H₄³⁺ as a kite, lowest π state: a two-sided bound from Temple's inequality, with the next level bounded by Sturmians

An electron moves around these fixed nuclei, with positions (x, y, z) in bohr:
  1: charge 1 at (2.94, 0, 0)
  2: charge 1 at (−2.1, 0, 0)
  3: charge 1 at (−0.42, 1.68, 0)
  4: charge 1 at (−0.42, −1.68, 0)
E is the lowest level that is odd in z. In atomic units, without the constant repulsion between the nuclei, H = −∇²/2 + V, where V is the sum over the nuclei of −(charge)/(distance from the nucleus). The lowest such state is χ = z times a positive function, as it has no nodes beyond those that its symmetry forces. Since ∇²χ = 0, ∇²(χf) = χΔf, where Δf = ∇²f + 2∇χ·∇f/χ.
A variational calculation with many Gaussians gives E ≈ −0.9681 (computed). It guides the search, but the proof does not rely on it. The task is to bound E from both sides, without a basis set. Proved bounds are rounded outwards at each step, and the window comes from the printed bounds.

Let E₁ be the next level among states that are odd in z and even in y, as the lowest one is. On these states (H − E)(H − E₁) ≥ 0, as no level lies between. For a trial state with mean ⟨H⟩ < E₁ and variance σ² = ⟨H²⟩ − ⟨H⟩², that gives
  ⟨H⟩ − σ²/(E₁ − ⟨H⟩) ≤ E ≤ ⟨H⟩ (Temple's inequality).
E₁ may be replaced by a proved lower bound that is still above ⟨H⟩, but not by a variational estimate, which is too high. So first bound E₁ from below.

Let T = (k² − ∇²)/2. By the Birman–Schwinger principle, H has as many levels below −k²/2 as −kT⁻¹V has eigenvalues above k. For one nucleus of charge Z, that operator's eigenvalues are Z/n, and its eigenfunctions are the Sturmians of shell n, which are hydrogen-like orbitals that all have the exponent k. Keep the shells n ≤ N on each nucleus, and raise its other eigenvalues to Z/(N + 1). In the inner product ⟨f|T|g⟩, that gives
  −kT⁻¹V ≤ C + F,
where the number C is the sum of Z/(N + 1) over the nuclei, and F is the sum of Z(1/n − 1/(N + 1)) times the projection on each shell that is kept. F has finite rank, so its eigenvalues are those of a small matrix of the Sturmians' overlaps. These are polynomials times exponentials, such as (1 + kR) exp(−kR) for two 1s Sturmians a distance R apart. If C plus F's second largest eigenvalue on these states is at most k, then E₁ ≥ −k²/2. Each step tries one more shell on each group of nuclei, up to N = 3, and keeps the best if it gains enough. Here are the smallest such k, rounded up, as shells are added, where N is listed for the groups of nuclei {1}, {2} and {3, 4}:
  N | size of the matrix | C | k | F's two largest eigenvalues | −k²/2, rounded down
  2, 2, 2 | 3 | 1.333 | 1.5 | 0.236, 0.166 | −1.13
  3, 2, 2 | 5 | 1.250 | 1.48 | 0.263, 0.230 | −1.10
  2, 3, 2 | 5 | 1.250 | 1.44 | 0.311, 0.180 | −1.04
  2, 2, 3 | 6 | 1.167 | 1.37 | 0.364, 0.193 | −0.94 (kept)
  3, 2, 3 | 8 | 1.083 | 1.35 | 0.387, 0.260 | −0.92
  2, 3, 3 | 8 | 1.083 | 1.32 | 0.447, 0.227 | −0.88 (kept)
  3, 3, 3 | 10 | 1.000 | 1.28 | 0.475, 0.279 | −0.82 (kept)
At k = 1.28, the condition was verified in interval arithmetic, which proves E₁ ≥ −0.82.

Terms that are alike share a coefficient, and are written as sums:
  Σ is over all the nuclei
  Σ_A is over nucleus 1
  Σ_B is over nucleus 2
  Σ_C is over nuclei 3 and 4
  Σ_K is over the pairs (2, 3) and (2, 4), 2.4 apart
  Σ_L is over the pair (3, 4), 3.4 apart
  Σ_M is over the pairs (1, 3) and (1, 4), 3.8 apart
  Σ_N is over the pair (1, 2), 5.0 apart
  Σ_T is over the triple (2, 3, 4)
  Σ_U is over the triple (1, 3, 4)
Inside a sum, a, b and d are the electron's distances from the first, second and third nucleus. So |∇a| = 1 and Δa = 4/a, and c = ∇a·∇b is the cosine of the angle between the directions to the two nuclei. Also r² = x² + y² + z².

Now take ψ = χP, with P a combination of Slater-like functions, so that Hψ = χ(VP − ΔP/2). The variance is the mean square of Hψ/ψ − ⟨H⟩, the deviation of the local energy. The tables of regions show where that is large, but do not steer the search. Each round scans a fixed list of functions, with exponents and constants sized from the variational calculation, skipping any that are nearly combinations of those in use. Of the candidates that do not raise ⟨H⟩ too far, it keeps the one that gives the least σ². The others shown are sampled afterwards, favouring a low σ² or ⟨H⟩ but leaving out near-ties with the one kept. These rounds are only computed, and the last state is then treated rigorously.

Using the computed E, draw an exponent at random near 0.9√(−2E), and round it. Start with equal orbitals on all the nuclei, P = Σ(exp(−1.3a)).
Then ⟨H⟩ ≈ −0.864 and σ² ≈ 0.19. Temple's correction is about 0.19/0.044 ≈ 4.3.

Round 1. The variance comes from these regions:
  region | probability | share of σ² | mean deviation there
  within 1 of nucleus 1 | 2% | 25% | 1.4
  within 1 of nucleus 2 | 3% | 13% | 0.7
  within 1 of nucleus 3 or 4 | 5% | 32% | 0.9
  elsewhere | 90% | 30% | −0.10
Some of the candidates have these Laplacians:
  f = Σ_M(a exp(−1.3b)), Δf = Σ_M((4/a − 5.2a/b + 1.69a − 2.6c) exp(−1.3b)).
  f = Σ_L(ab exp(−0.65a − 0.65b)), Δf = Σ_L((4a/b + 4b/a − 1.3a(3 + c) − 1.3b(3 + c) + 2c + 0.845ab(1 + c)) exp(−0.65a − 0.65b)).
  f = Σ_A(exp(−2a)), Δf = Σ_A((4 − 8/a) exp(−2a)).
  f = Σ_L((a + b) exp(−0.65a − 0.65b)), Δf = Σ_L((4/a − 2.6(a + b)/a + 4/b − 2.6(a + b)/b − 2.6(1 + c) + 0.845(1 + c)(a + b)) exp(−0.65a − 0.65b)).
With the coefficients that minimize σ² for each of the 90 candidates, the results include:
  function | its coefficient | ⟨H⟩ | σ²
  Σ_M(a exp(−1.3b)) | 0.18 | −0.8734 | 0.180
  Σ_L(ab exp(−0.65a − 0.65b)) | 1.5 | −0.9247 | 0.0236
  Σ_U((a + b + d) exp(−0.44a − 0.44b − 0.44d)) | 5.4 | −0.9260 | 0.0119
  Σ_T(exp(−0.44a − 0.44b − 0.44d)) | 51 | −0.9468 | 0.0138
  Σ_A(exp(−2a)) | −0.81 | −0.8902 | 0.147
  Σ_T((a + b + d) exp(−0.44a − 0.44b − 0.44d)) | 4.2 | −0.9551 | 0.00730
  Σ_L((a + b) exp(−0.65a − 0.65b)) | 5.8 | −0.9578 | 0.00793
Keep Σ_T((a + b + d) exp(−0.44a − 0.44b − 0.44d)). Rounded, P = Σ(exp(−1.3a)) + 4 Σ_T((a + b + d) exp(−0.44a − 0.44b − 0.44d)).
Then ⟨H⟩ ≈ −0.955 and σ² ≈ 0.0073. Temple's correction is about 0.0073/0.14 ≈ 0.052.

Round 2. The variance comes from these regions:
  region | probability | share of σ² | mean deviation there
  within 1 of nucleus 1 | under 0.5% | 7% | 0.5
  within 1 of nucleus 2 | 1% | 6% | −0.14
  within 1 of nucleus 3 or 4 | 2% | 3% | −0.06
  in between | 96% | 83% | within ±0.005
  over 5 from every nucleus | 1% | 1% | 0.07
Some of the candidates have these Laplacians:
  f = Σ_N(b exp(−1.3a)), Δf = Σ_N((4/b − 5.2b/a + 1.69b − 2.6c) exp(−1.3a)).
  f = Σ_N(exp(−0.65a − 0.65b)/(a + b)), Δf = Σ_N((−2.6/(a(a + b)) − 2.6/(b(a + b)) + 0.845(1 + c)/(a + b) − 4/(a(a + b)²) − 4/(b(a + b)²) + 2.6(1 + c)/(a + b)² + 4(1 + c)/(a + b)³) exp(−0.65a − 0.65b)).
  f = Σ_L(ab exp(−2a − 2b)), Δf = Σ_L((4a/b + 4b/a − 12a − 12b + 2c + 8ab − 4ac − 4bc + 8abc) exp(−2a − 2b)).
  f = Σ_C(exp(−2a)), Δf = Σ_C((4 − 8/a) exp(−2a)).
  f = Σ_C(a exp(−2a)), Δf = Σ_C((4/a − 12 + 4a) exp(−2a)).
With the coefficients that minimize σ² for each of the 89 candidates, the results include:
  function | its coefficient | ⟨H⟩ | σ²
  Σ_N(b exp(−1.3a)) | −0.13 | −0.9550 | 0.00653
  Σ_N(exp(−0.65a − 0.65b)/(a + b)) | 120 | −0.9625 | 0.00446
  Σ_U(exp(−0.44a − 0.44b − 0.44d)) | 19 | −0.9635 | 0.00409
  Σ_T(exp(−0.44a − 0.44b − 0.44d)) | 21 | −0.9592 | 0.00329
  Σ_L(ab exp(−2a − 2b)) | 140 | −0.9576 | 0.00583
  Σ_C(exp(−2a)) | no gain (meaning under about 1%)
  Σ_C(a exp(−2a)) | 0.90 | −0.9561 | 0.00696
Keep Σ_T(exp(−0.44a − 0.44b − 0.44d)). Rounded, P = Σ(exp(−1.3a)) + 4 Σ_T((a + b + d) exp(−0.44a − 0.44b − 0.44d)) + 20 Σ_T(exp(−0.44a − 0.44b − 0.44d)).
Then ⟨H⟩ ≈ −0.959 and σ² ≈ 0.0033. Temple's correction is about 0.0033/0.14 ≈ 0.024.

Round 3. The variance comes from these regions:
  region | probability | share of σ² | mean deviation there
  within 1 of nucleus 1 | under 0.5% | 5% | 0.3
  within 1 of nucleus 2 | 2% | under 0.5% | −0.019
  within 1 of nucleus 3 or 4 | 2% | 1% | −0.032
  in between | 95% | 93% | within ±0.005
  over 5 from every nucleus | 1% | 1% | 0.05
Some of the candidates have these Laplacians:
  f = Σ_M(exp(−2a − 2b)), Δf = Σ_M((−8/a − 8/b + 8 + 8c) exp(−2a − 2b)).
  f = Σ_M(exp(−0.65a − 0.65b)), Δf = Σ_M((−2.6/a − 2.6/b + 0.845(1 + c)) exp(−0.65a − 0.65b)).
  f = Σ_N((a + b) exp(−0.65a − 0.65b)), Δf = Σ_N((4/a − 2.6(a + b)/a + 4/b − 2.6(a + b)/b − 2.6(1 + c) + 0.845(1 + c)(a + b)) exp(−0.65a − 0.65b)).
  f = Σ_L(exp(−1.3a − 0.65b) + exp(−0.65a − 1.3b)), Δf = Σ_L((−5.2/a − 2.6/b + 0.4225(5 + 4c)) exp(−1.3a − 0.65b) + (−2.6/a − 5.2/b + 0.4225(5 + 4c)) exp(−0.65a − 1.3b)).
With the coefficients that minimize σ² for each of the 88 candidates, the results include:
  function | its coefficient | ⟨H⟩ | σ²
  Σ_M(exp(−2a − 2b)) | 130 | −0.95938 | 0.00323
  Σ_U(exp(−0.44a − 0.44b − 0.44d)) | 24 | −0.96721 | 7.92×10⁻⁴
  Σ_M(a exp(−1.3b)) | no gain
  Σ_M(exp(−0.65a − 0.65b)) | 14 | −0.96656 | 0.00123
  Σ_N((a + b) exp(−0.65a − 0.65b)) | 3.8 | −0.96405 | 0.00237
  Σ_L(exp(−1.3a − 0.65b) + exp(−0.65a − 1.3b)) | 1.9 | −0.95943 | 0.00324
Keep Σ_U(exp(−0.44a − 0.44b − 0.44d)). Rounded, P = Σ(exp(−1.3a)) + 3 Σ_T((a + b + d) exp(−0.44a − 0.44b − 0.44d)) + 20 Σ_T(exp(−0.44a − 0.44b − 0.44d)) + 24 Σ_U(exp(−0.44a − 0.44b − 0.44d)).
Then ⟨H⟩ ≈ −0.9673 and σ² ≈ 8.1×10⁻⁴. Temple's correction is about 8.1×10⁻⁴/0.15 ≈ 0.0054.

Round 4. The variance comes from these regions:
  region | probability | share of σ² | mean deviation there
  within 1 of nucleus 1 | under 0.5% | 24% | 0.28
  within 1 of nucleus 2 | 1% | 6% | −0.05
  within 1 of nucleus 3 or 4 | 2% | 3% | −0.002
  in between | 96% | 66% | within ±0.0005
  over 5 from every nucleus | 1% | 1% | 0.033
Some of the candidates have these Laplacians:
  f = Σ_M(b exp(−1.3a)), Δf = Σ_M((4/b − 5.2b/a + 1.69b − 2.6c) exp(−1.3a)).
  f = Σ_N(exp(−a − b)), Δf = Σ_N((−4/a − 4/b + 2 + 2c) exp(−a − b)).
  f = r² exp(−1.3√(5 + r²)), Δf = (10 + 1.69r⁴/(5 + r²) + 1.3r⁴/((5 + r²)√(5 + r²)) − 11.7r²/√(5 + r²)) exp(−1.3√(5 + r²)).
  f = Σ_B(a² exp(−1.3a)), Δf = Σ_B((10 − 10.4a + 1.69a²) exp(−1.3a)).
  f = Σ_C(a³ exp(−1.3a)), Δf = Σ_C((18a − 13a² + 1.69a³) exp(−1.3a)).
  f = Σ_C(a exp(−1.3a)), Δf = Σ_C((4/a − 7.8 + 1.69a) exp(−1.3a)).
With the coefficients that minimize σ² for each of the 87 candidates, the results include:
  function | its coefficient | ⟨H⟩ | σ²
  Σ_M(b exp(−1.3a)) | −0.076 | −0.96719 | 5.93×10⁻⁴
  Σ_N(exp(−a − b)) | −55 | −0.96753 | 6.48×10⁻⁴
  r² exp(−1.3√(5 + r²)) | 0.47 | −0.96731 | 7.40×10⁻⁴
  Σ_B(a² exp(−1.3a)) | −0.50 | −0.96761 | 5.15×10⁻⁴
  Σ_C(a³ exp(−1.3a)) | −0.010 | −0.96719 | 7.82×10⁻⁴
  Σ_C(a exp(−1.3a)) | 0.61 | −0.96761 | 6.01×10⁻⁴
Keep Σ_B(a² exp(−1.3a)). Rounded, P = Σ(exp(−1.3a)) + 4.6 Σ_T((a + b + d) exp(−0.44a − 0.44b − 0.44d)) + 20 Σ_T(exp(−0.44a − 0.44b − 0.44d)) + 25 Σ_U(exp(−0.44a − 0.44b − 0.44d)) − 0.5 Σ_B(a² exp(−1.3a)).
Then ⟨H⟩ ≈ −0.9676 and σ² ≈ 5.2×10⁻⁴. Temple's correction is about 5.2×10⁻⁴/0.15 ≈ 0.0035.

Round 5. The variance comes from these regions:
  region | probability | share of σ² | mean deviation there
  within 1 of nucleus 1 | under 0.5% | 22% | 0.22
  within 1 of nucleus 2 | 1% | 3% | −0.016
  within 1 of nucleus 3 or 4 | 2% | 4% | −0.023
  in between | 96% | 70% | within ±0.0005
  over 5 from every nucleus | 1% | 1% | 0.001
Some of the candidates have these Laplacians:
  f = Σ_M((a − b) exp(−1.3a)), Δf = Σ_M((4/a − 5.2(a − b)/a − 4/b + 2.6(c − 1) + 1.69(a − b)) exp(−1.3a)).
  f = Σ_N((a² − b²) exp(−2a)), Δf = Σ_N((−16a + 8b²/a + 4a² − 4b² + 8bc) exp(−2a)).
  f = Σ_L(b exp(−1.3a) + a exp(−1.3b)), Δf = Σ_L((4/b − 5.2b/a + 1.69b − 2.6c) exp(−1.3a) + (4/a − 5.2a/b + 1.69a − 2.6c) exp(−1.3b)).
With the coefficients that minimize σ² for each of the 86 candidates, the results include:
  function | its coefficient | ⟨H⟩ | σ²
  Σ_M((a − b) exp(−1.3a)) | 0.080 | −0.96769 | 3.25×10⁻⁴
  Σ_N((a² − b²) exp(−2a)) | 0.024 | −0.96772 | 3.36×10⁻⁴
  Σ_L(b exp(−1.3a) + a exp(−1.3b)) | 0.25 | −0.96775 | 3.59×10⁻⁴
  Σ_C(a exp(−1.3a)) | 0.50 | −0.96783 | 4.07×10⁻⁴
Keep Σ_M((a − b) exp(−1.3a)). Rounded, P = Σ(exp(−1.3a)) + 3.5 Σ_T((a + b + d) exp(−0.44a − 0.44b − 0.44d)) + 15 Σ_T(exp(−0.44a − 0.44b − 0.44d)) + 20 Σ_U(exp(−0.44a − 0.44b − 0.44d)) − 0.34 Σ_B(a² exp(−1.3a)) + 0.08 Σ_M((a − b) exp(−1.3a)).
Then ⟨H⟩ ≈ −0.9677 and σ² ≈ 3.3×10⁻⁴. Temple's correction is about 3.3×10⁻⁴/0.15 ≈ 0.0022.

Round 6. The variance comes from these regions:
  region | probability | share of σ² | mean deviation there
  within 1 of nucleus 1 | under 0.5% | 1% | 0.03
  within 1 of nucleus 2 | 1% | 5% | −0.007
  within 1 of nucleus 3 or 4 | 2% | 8% | 0.004
  in between | 96% | 85% | within ±0.0005
  over 5 from every nucleus | 1% | 1% | 0.005
Some of the candidates have these Laplacians:
  f = y² exp(−2√(5 + r²)), Δf = (2 + 4r²y²/(5 + r²) + 2r²y²/((5 + r²)√(5 + r²)) − 18y²/√(5 + r²)) exp(−2√(5 + r²)).
With the coefficients that minimize σ² for each of the 85 candidates, the results include:
  function | its coefficient | ⟨H⟩ | σ²
  r² exp(−1.3√(5 + r²)) | 0.37 | −0.96780 | 2.80×10⁻⁴
  Σ_U((a + b + d) exp(−0.44a − 0.44b − 0.44d)) | 1.1 | −0.96791 | 1.83×10⁻⁴
  Σ_C(a exp(−1.3a)) | 0.46 | −0.96788 | 1.71×10⁻⁴
  Σ_N(b exp(−1.3a)) | 0.12 | −0.96775 | 3.08×10⁻⁴
  y² exp(−2√(5 + r²)) | 12 | −0.96781 | 2.15×10⁻⁴
Keep Σ_C(a exp(−1.3a)). Rounded, P = Σ(exp(−1.3a)) + 2.6 Σ_T((a + b + d) exp(−0.44a − 0.44b − 0.44d)) + 15 Σ_T(exp(−0.44a − 0.44b − 0.44d)) + 17 Σ_U(exp(−0.44a − 0.44b − 0.44d)) − 0.25 Σ_B(a² exp(−1.3a)) + 0.08 Σ_M((a − b) exp(−1.3a)) + 0.5 Σ_C(a exp(−1.3a)).
Then ⟨H⟩ ≈ −0.9679 and σ² ≈ 1.7×10⁻⁴. Temple's correction is about 1.7×10⁻⁴/0.15 ≈ 0.0011.

Round 7. The variance comes from these regions:
  region | probability | share of σ² | mean deviation there
  within 1 of nucleus 1 | under 0.5% | 2% | 0.04
  within 1 of nucleus 2 | 1% | 6% | −0.002
  within 1 of nucleus 3 or 4 | 2% | 3% | −0.002
  in between | 96% | 87% | within ±0.0005
  over 5 from every nucleus | 1% | 2% | 0.011
Some of the candidates have these Laplacians:
  f = Σ_M(ab exp(−a − b)), Δf = Σ_M((4a/b + 4b/a − 6a − 6b + 2c + 2ab − 2ac − 2bc + 2abc) exp(−a − b)).
  f = Σ_K((a − b) exp(−1.3a)), Δf = Σ_K((4/a − 5.2(a − b)/a − 4/b + 2.6(c − 1) + 1.69(a − b)) exp(−1.3a)).
  f = Σ_M((a − b)² exp(−0.65a − 0.65b)), Δf = Σ_M((8(a − b)/a − 2.6(a − b)²/a − 8(a − b)/b − 2.6(a − b)²/b + 4(1 − c) + 0.845(1 + c)(a − b)²) exp(−0.65a − 0.65b)).
With the coefficients that minimize σ² for each of the 84 candidates, the results include:
  function | its coefficient | ⟨H⟩ | σ²
  Σ_U((a + b + d) exp(−0.44a − 0.44b − 0.44d)) | 0.85 | −0.968023 | 8.01×10⁻⁵
  Σ_M(ab exp(−a − b)) | 1.2 | −0.967959 | 1.23×10⁻⁴
  Σ_L(ab exp(−2a − 2b)) | −46 | −0.967912 | 1.33×10⁻⁴
  Σ_K((a − b) exp(−1.3a)) | 0.021 | −0.967885 | 1.66×10⁻⁴
  Σ_M((a − b)² exp(−0.65a − 0.65b)) | no gain
Keep Σ_U((a + b + d) exp(−0.44a − 0.44b − 0.44d)). Rounded, P = Σ(exp(−1.3a)) + 2.2 Σ_T((a + b + d) exp(−0.44a − 0.44b − 0.44d)) + 16 Σ_T(exp(−0.44a − 0.44b − 0.44d)) + 13 Σ_U(exp(−0.44a − 0.44b − 0.44d)) − 0.2 Σ_B(a² exp(−1.3a)) + 0.08 Σ_M((a − b) exp(−1.3a)) + 0.39 Σ_C(a exp(−1.3a)) + 0.85 Σ_U((a + b + d) exp(−0.44a − 0.44b − 0.44d)).
Then ⟨H⟩ ≈ −0.96801 and σ² ≈ 8.2×10⁻⁵. Temple's correction is about 8.2×10⁻⁵/0.15 ≈ 5.5×10⁻⁴.
One more round still finds a gain, but only seven rounds were planned, so stop here.

For the last state kept, integration with interval arithmetic on boxes, with separate bounds at the nuclei and far away, gives −0.968061 ≤ ⟨H⟩ ≤ −0.967968 and σ² ≤ 8.34×10⁻⁵. Temple's correction is at most 8.34×10⁻⁵/0.147 ≤ 5.68×10⁻⁴, which proves −0.968629 ≤ E ≤ −0.967968, a window of 6.6×10⁻⁴.